Ising model on the stuffed kagome lattice, with J₁, J₁′, J₂′, J₃′ and h

The infinite stuffed kagome lattice consists of the integer points (x, y), of type A where x and y are both even and B elsewhere, with metric R² = x² + xy + y². Each site has a spin σ = ±1, and H = Σ J σᵢσⱼ − Σ h σᵢ, counting each pair once, with couplings labelled by symmetry class.

class | R² | example | pairs per site
1 | 1 | (0,0) to (1,0), A–B | 3/2
1′ | 1 | (1,0) to (0,1), B–B | 3/2
2′ | 3 | (−1,0) to (0,1), B–B | 3/2
3′ | 4 | (0,0) to (2,0), A–A | 3/4

Bound the ground-state energy per site, E₀, for (J₁, J₁′, J₂′, J₃′, h) = (20, 20, −6, 8, 129), (4, −3, −1, 4, 1), (10, −3, 7, 4, 1), (4, 2, 1, 2, 1), (−20, 17, 2, 1, 1) and (−4, −1, 2, 3, 1).

With spatial averages M = ⟨σ⟩ and C = ⟨σᵢσⱼ⟩, the energy per site is E = (3/2)J₁C₁ + (3/2)J₁′C₁′ + (3/2)J₂′C₂′ + (3/4)J₃′C₃′ − (1/4)hM_A − (3/4)hM_B. An inequality that holds in every state of a small cluster can be averaged over all the cluster's symmetry images. That makes it a linear constraint on these moments in any configuration, periodic or not. Below, a, b, c, … are the values on a cluster's sites, in order, and brackets give the classes of their pairs. Each step adds a constraint that the last optimum violates, and minimizes E again. The steps were picked from a wider search, with the final certificate known.

For (20, 20, −6, 8, 129), E = −(129/4)M_A − (387/4)M_B + 30C₁ + 30C₁′ − 9C₂′ + 6C₃′. Term by term, E ≥ −204 at the moments (M_A, M_B, C₁, C₁′, C₂′, C₃′) = (1, 1, −1, −1, 1, −1).
On the pair a (0,0), b (1,0) [types AB; in class 1], L₁ = ⟨(1−a)(1−b)⟩ = 1 − M_A − M_B + C₁ ≥ 0. It was −2 at the last optimum; now linear programming gives E ≥ −144 at (1, 1, 1, −1, 1, −1).
On (1,0), (0,1) [types BB; in class 1′], L₂ = ⟨(1−a)(1−b)⟩ = 1 − 2M_B + C₁′ ≥ 0. It was −2; now E ≥ −84 at (1, 1, 1, 1, 1, −1).
On (0,0), (2,0) [types AA; in class 3′], L₃ = ⟨(1−a)(1−b)⟩ = 1 − 2M_A + C₃′ ≥ 0. It was −2; now E ≥ −327/4 at (0, 1, 0, 1, 1, −1).
On the equilateral triangle a (0,0), b (2,0), c (0,2) [types AAA; all pairs in class 3′], ⟨(a+b+c)²⟩ = 3 + 6C₃′ ≥ 1, as the sum is odd, so L₄ = 1 + 3C₃′ ≥ 0. It was −2; now E ≥ −157/2 at (1/3, 1, 1/3, 1, 1, −1/3).
The certificate is E + 157/2 = 30L₁ + 30L₂ + (9/8)L₃ + (13/8)L₄ + (27/4)(1 − M_B) + 9(1 − C₂′), in which no term is negative. From above, a search of periodic cells suggests σ = −1 only at (0,0), with periods (2,2), (−2,4) (12-site √3×√3 cell). Per cell 6 of 18, 0 of 18, 0 of 18 and 6 of 9 pairs are antiparallel, which matches the optimum, so E₀ = −157/2.
Relative to the ordering energy (a uniformly random configuration’s energy minus this one’s), 157/2, the gap went 160%, 83%, 7.0%, 4.1%, 0, and dropping one constraint reopens it to 68% (L₁), 76% (L₂), 1.9% (L₃) or 4.1% (L₄). For general couplings the multipliers are 3J₁/2 on L₁, 3J₁′/2 on L₂, (h − 6J₁)/8 on L₃, (6J₁ + 6J₃′ − h)/24 on L₄, (3h − 6J₁ − 12J₁′)/4 on (1 − M_B) and −3J₂′/2 on (1 − C₂′). Varying J₃′ alone, the proof holds for J₃′ ≥ 3/2. Below 3/2 the structure is beaten by σ = +1 everywhere, with moments (1, 1, 1, 1, 1, 1).

For (4, −3, −1, 4, 1), E = −(1/4)M_A − (3/4)M_B + 6C₁ − (9/2)C₁′ − (3/2)C₂′ + 3C₃′. With L₁ to L₄, E ≥ −27/2 at (−1, 1, −1, 1, 1, −1/3).
On the sites of L₃, L₅ = ⟨(1+a)(1+b)⟩ = 1 + 2M_A + C₃′ ≥ 0. It was −4/3; now E ≥ −79/6 at (−1/3, 1/3, −1, 1, 1, −1/3).
On (0,0), (1,0), (2,0) [types ABA; ab, bc in class 1; ac in 3′], (a+b+c)² ≥ 1 gives L₆ = 1 + 2C₁ + C₃′ ≥ 0. It was −4/3; now E ≥ −29/3 at (−1/3, 1, −1/3, 1, 1, −1/3).
The certificate is E + 29/3 = (3/4)L₁ + (1/24)L₄ + (1/4)L₅ + (21/8)L₆ + (9/2)(1 − C₁′) + (3/2)(1 − C₂′). Take σ = −1 only at (0,0), (2,0), with periods (2,2), (−2,4) (12-site √3×√3 cell). Per cell 12 of 18, 0 of 18, 0 of 18 and 6 of 9 pairs are antiparallel, which matches the optimum, so E₀ = −29/3.
Relative to the ordering energy, 29/3, the gap went 40%, 36%, 0, and dropping one constraint reopens it to 3.4% (L₁), 0.86% (L₄) or 36% (L₆). Dropping just L₅ costs nothing. As M_B = 1 − L₁ − (1/2)L₅ + (1/2)L₆, and M_B ≤ 1 always, any configuration within ε of E₀ has 1 − 2ε ≤ M_B ≤ 1.

For (10, −3, 7, 4, 1), E = −(1/4)M_A − (3/4)M_B + 15C₁ − (9/2)C₁′ + (21/2)C₂′ + 3C₃′. With L₁ to L₆, E ≥ −55/2 at (−1, 1, −1, 1, −1, 1).
On (−1,0), (0,1) [types BB; in class 2′], L₇ = ⟨(1−a)(1−b)⟩ = 1 − 2M_B + C₂′ ≥ 0. It was −2; now E ≥ −27 at (0, 0, −1, 1, −1, 1).
On (−1,0), (0,0), (0,1) [types BAB; ab, bc in 1; ac in 2′], (a+b+c)² ≥ 1 gives L₈ = 1 + 2C₁ + C₂′ ≥ 0. It was −2; now E ≥ −193/12 at (1/3, 0, 0, 1, −1, −1/3).
On (1,0), (−1,1), (0,1) [types BBB; ac, bc in 1′; ab in 2′], (a+b−c)² ≥ 1 gives L₉ = 1 − 2C₁′ + C₂′ ≥ 0. It was −2; now E ≥ −139/12 at (1/3, 0, 0, 0, −1, −1/3).
On (1,−1), (−1,0), (0,1) [types BBB; all pairs in class 2′], (a+b+c)² ≥ 1 gives L₁₀ = 1 + 3C₂′ ≥ 0. It was −2; now E ≥ −34/3 at (1/3, 1/3, −1/3, 1/3, −1/3, −1/3).
On the centred triangle a (1,−1), b (−1,0), c (0,0), d (0,1) [types BBAB; ac, bc, cd in 1; ab, ad, bd in 2′], ⟨(a+b+c+d−1)²⟩ = 5 − 2M_A − 6M_B + 6C₁ + 6C₂′ ≥ 1, so L₁₁ = 2 − M_A − 3M_B + 3C₁ + 3C₂′ ≥ 0. It was −4/3; now E ≥ −11 at (1/3, −1/9, −1/3, 1/3, −1/3, −1/3).
The certificate is E + 11 = L₄ + (57/8)L₈ + (9/4)L₉ + (1/8)L₁₀ + (1/4)L₁₁. Take σ = −1 only at (0,0), (1,2), (0,3), (1,3), with periods (2,0), (−2,4) (8-site cell). Per cell 8 of 12, 4 of 12, 8 of 12 and 4 of 6 pairs are antiparallel, and the moments are (0, 0, −1/3, 1/3, −1/3, −1/3), so E₀ = −11.
Relative to the ordering energy, 11, the gap went 150%, 145%, 46%, 5.3%, 3.0%, 0, and dropping one constraint reopens it to 50% (L₈), 27% (L₉), 2.3% (L₁₀) or 3.0% (L₁₁). Dropping just L₄ costs nothing. The simpler choice of σ = −1 on type A and σ = +1 on type B has moments (−1, 1, −1, 1, 1, 1), so the certificate's nonzero terms are L₄ = 4 and L₁₀ = 4, and it lies 4 + (1/8)·4 = 9/2 above the lower bound.

For (4, 2, 1, 2, 1), E = −(1/4)M_A − (3/4)M_B + 6C₁ + 3C₁′ + (3/2)C₂′ + (3/2)C₃′. With L₁ to L₁₁, E ≥ −49/8 at (1/2, 0, −1/2, −1, 0, 0).
On (0,0), (1,0), (0,1) [types ABB; ab, ac in 1; bc in 1′], (a+b+c)² ≥ 1 gives L₁₂ = 1 + 2C₁ + C₁′ ≥ 0. It was −1; now E ≥ −25/6 at (1/3, 1/9, −1/9, −7/9, −1/3, −1/3).
On the rhombus a (0,0), b (1,0), c (−1,1), d (0,1) [types ABBB; ab, ac, ad in 1; bd, cd in 1′; bc in 2′], ⟨(a+b+c+d−1)²⟩ = 5 − 2M_A − 6M_B + 6C₁ + 4C₁′ + 2C₂′ ≥ 1, so L₁₃ = 2 − M_A − 3M_B + 3C₁ + 2C₁′ + C₂′ ≥ 0. It was −8/9; now E ≥ −4 at (1/3, −1/9, −1/3, −1/3, −1/3, −1/3).
The certificate is E + 4 = (1/2)L₄ + (3/8)L₁₀ + (1/16)L₁₁ + (21/8)L₁₂ + (3/16)L₁₃. Take σ = −1 only at (0,0), (1,1), (1,2), (1,3), with periods (2,0), (−2,4) (8-site cell). Per cell 8 of 12, 8 of 12, 8 of 12 and 4 of 6 pairs are antiparallel, and the moments are (0, 0, −1/3, −1/3, −1/3, −1/3), so E₀ = −4.
Relative to the ordering energy, 4, the gap went 53%, 4.2%, 0, and dropping one constraint reopens it to 23% (L₄), 19% (L₁₀), 42% (L₁₂) or 4.2% (L₁₃). Dropping just L₁₁ costs nothing. The simpler choice of σ = −1 only where x ≡ 1 mod 2 (4-site cell) has moments (1, −1/3, −1/3, −1/3, −1/3, 1), so the certificate's nonzero term is L₄ = 4, and it lies (1/2)·4 = 2 above the lower bound.

For (−20, 17, 2, 1, 1), E = −(1/4)M_A − (3/4)M_B − 30C₁ + (51/2)C₁′ + 3C₂′ + (3/4)C₃′. With L₁ to L₁₃, E ≥ −341/6 at (1/3, 0, 1, −1, −1/3, −1/3).
On the sites of L₁₂, (b+c−a)² ≥ 1 gives L₁₄ = 1 − 2C₁ + C₁′ ≥ 0. It was −2; now E ≥ −80/3 at (1/3, −2/9, 0, −1, −1/3, −1/3).
On (1,0), (0,1), (1,1) [types BBB; all pairs in class 1′], (a+b+c)² ≥ 1 gives L₁₅ = 1 + 3C₁′ ≥ 0. It was −2; now E ≥ −241/12 at (1/3, 1/3, 1/3, −1/3, −1/3, −1/3).
On the sites of L₁₃, ⟨(b+c+d−a−1)²⟩ = 5 + 2M_A − 6M_B − 6C₁ + 4C₁′ + 2C₂′ ≥ 1, so L₁₆ = 2 + M_A − 3M_B − 3C₁ + 2C₁′ + C₂′ ≥ 0. It was −2/3; now E ≥ −239/12 at (1/3, 1/9, 1/3, −1/3, −1/3, −1/3).
On a (0,0), b (1,0), c (2,0), d (0,1), e (1,1), f (2,1), g (0,2) [types ABABBBA], add these lines, whose means follow the arrows:
  −2(a + c + g) → −6M_A
  2(b + d + e) → 6M_B
  −2(ab + ad + bc + ce + dg + eg) → −12C₁
  2(bd + be + de) → 6C₁′
  3bf → 3C₂′
  2(ac + ag + cg) → 6C₃′
  3fg + bg − 2(ae + cd) → 0, in a further class 2, with R² = 3
Over 2⁷ states the least sum is −9, so L₁₇ = 3 − 2M_A + 2M_B − 4C₁ + 2C₁′ + C₂′ + 2C₃′ ≥ 0. It was −4/9; now E ≥ −79/4 at (1/2, 1/6, 1/3, −1/3, −1/3, 0).
The certificate is E + 79/4 = (17/24)L₁₀ + (27/2)L₁₄ + (41/12)L₁₅ + (1/2)L₁₆ + (3/8)L₁₇. Take σ = −1 only at (0,0), (1,0), (1,1), (1,3), with periods (2,0), (−2,4) (8-site cell). Per cell 4 of 12, 8 of 12, 8 of 12 and 4 of 6 pairs are antiparallel, and the moments are (0, 0, 1/3, −1/3, −1/3, −1/3), so E₀ = −79/4.
Relative to the ordering energy, 79/4, the gap went 188%, 35%, 1.7%, 0.84%, 0, and dropping one constraint reopens it to 7.2% (L₁₀), 91% (L₁₄), 35% (L₁₅), 1.7% (L₁₆) or 0.84% (L₁₇). The simpler choice of σ = −1 only at (1,0), with periods (2,0), (0,2) (4-site cell) has moments (1, 1/3, 1/3, −1/3, −1/3, 1), so the certificate's nonzero term is L₁₇ = 4/3, and it lies (3/8)·(4/3) = 1/2 above the lower bound.

For (−4, −1, 2, 3, 1), E = −(1/4)M_A − (3/4)M_B − 6C₁ − (3/2)C₁′ + 3C₂′ + (9/4)C₃′. With L₁ to L₁₇, E ≥ −851/132 at (1/3, 3/11, 23/33, 13/33, −7/33, −1/3).
On the sites of L₈, (a−b+c)² ≥ 1 gives L₁₈ = 1 − 2C₁ + C₂′ ≥ 0. It was −20/33; now E ≥ −71/12 at (1/3, 7/9, 1, 1, 1, −1/3).
On the sites of L₆, (a−b+c)² ≥ 1 gives L₁₉ = 1 − 2C₁ + C₃′ ≥ 0. It was −4/3; now E ≥ −55/12 at (1/3, 1/3, 1/3, 1/3, −1/3, −1/3).
On the sites of L₁₁, ⟨(a+b−c+d−1)²⟩ = 5 + 2M_A − 6M_B − 6C₁ + 6C₂′ ≥ 1, so L₂₀ = 2 + M_A − 3M_B − 3C₁ + 3C₂′ ≥ 0. It was −2/3; now E ≥ −53/12 at (1/3, 1/9, 1/3, 1/3, −1/3, −1/3).
On a (0,0), b (1,0), c (2,0), d (0,1), e (0,2) [types ABABA], add:
  −2(a + c + e) → −6M_A
  b + d → 2M_B
  −(ab + ad) − 2(bc + de) → −6C₁
  −2bd → −2C₁′
  2(ac + ae + ce) → 6C₃′
Over 2⁵ states the least sum is −6, so L₂₁ = 3 − 3M_A + M_B − 3C₁ − C₁′ + 3C₃′ ≥ 0. It was −2/9; now E ≥ −35/8 at (1/4, 1/12, 1/3, 1/3, −1/3, −1/3).
On a (0,−2), b (2,−2), c (0,−1), d (1,−1), e (−2,0), f (−1,0), g (0,0), k (1,0), l (2,0), m (−1,1), o (0,1), p (−2,2), r (0,2) [types AABBABABABBAA], add:
  −(a + b + e + l + p + r) − 2g → −8M_A
  −(ac + bd + cg + dg + ef + fg + gk + gm + go + kl + mp + or) → −12C₁
  ck + cm + df + do + fo + km → 6C₂′
  2(ag + bg + eg + gl + gp + gr) + ab + ae + bl + ep + lr + pr → 18C₃′
Over 2¹³ states the least sum is −12, so L₂₂ = 6 − 4M_A − 6C₁ + 3C₂′ + 9C₃′ ≥ 0. It was −1; now E ≥ −17/4 at (1/3, 5/27, 11/27, 11/27, −5/27, −5/27).
The certificate is E + 17/4 = (3/4)L₉ + (9/8)L₁₈ + (9/8)L₁₉ + (1/4)L₂₀ + (1/8)L₂₂. Take σ = −1 only where y ≡ 0, 1 mod 4 (8-site cell). Per cell 4 of 12, 4 of 12, 8 of 12 and 4 of 6 pairs are antiparallel, and the moments are (0, 0, 1/3, 1/3, −1/3, −1/3), so E₀ = −17/4.
Relative to the ordering energy, 17/4, the gap went 52%, 39%, 7.8%, 3.9%, 2.9%, 0, and dropping one constraint reopens it to 24% (L₉), 12% (L₁₈), 25% (L₁₉), 5.9% (L₂₀) or 2.9% (L₂₂). The simpler choice of σ = +1 everywhere has moments (1, 1, 1, 1, 1, 1), so the certificate's nonzero term is L₂₂ = 8, and it lies (1/8)·8 = 1 above the lower bound.

The searches whose results were kept took 1 s.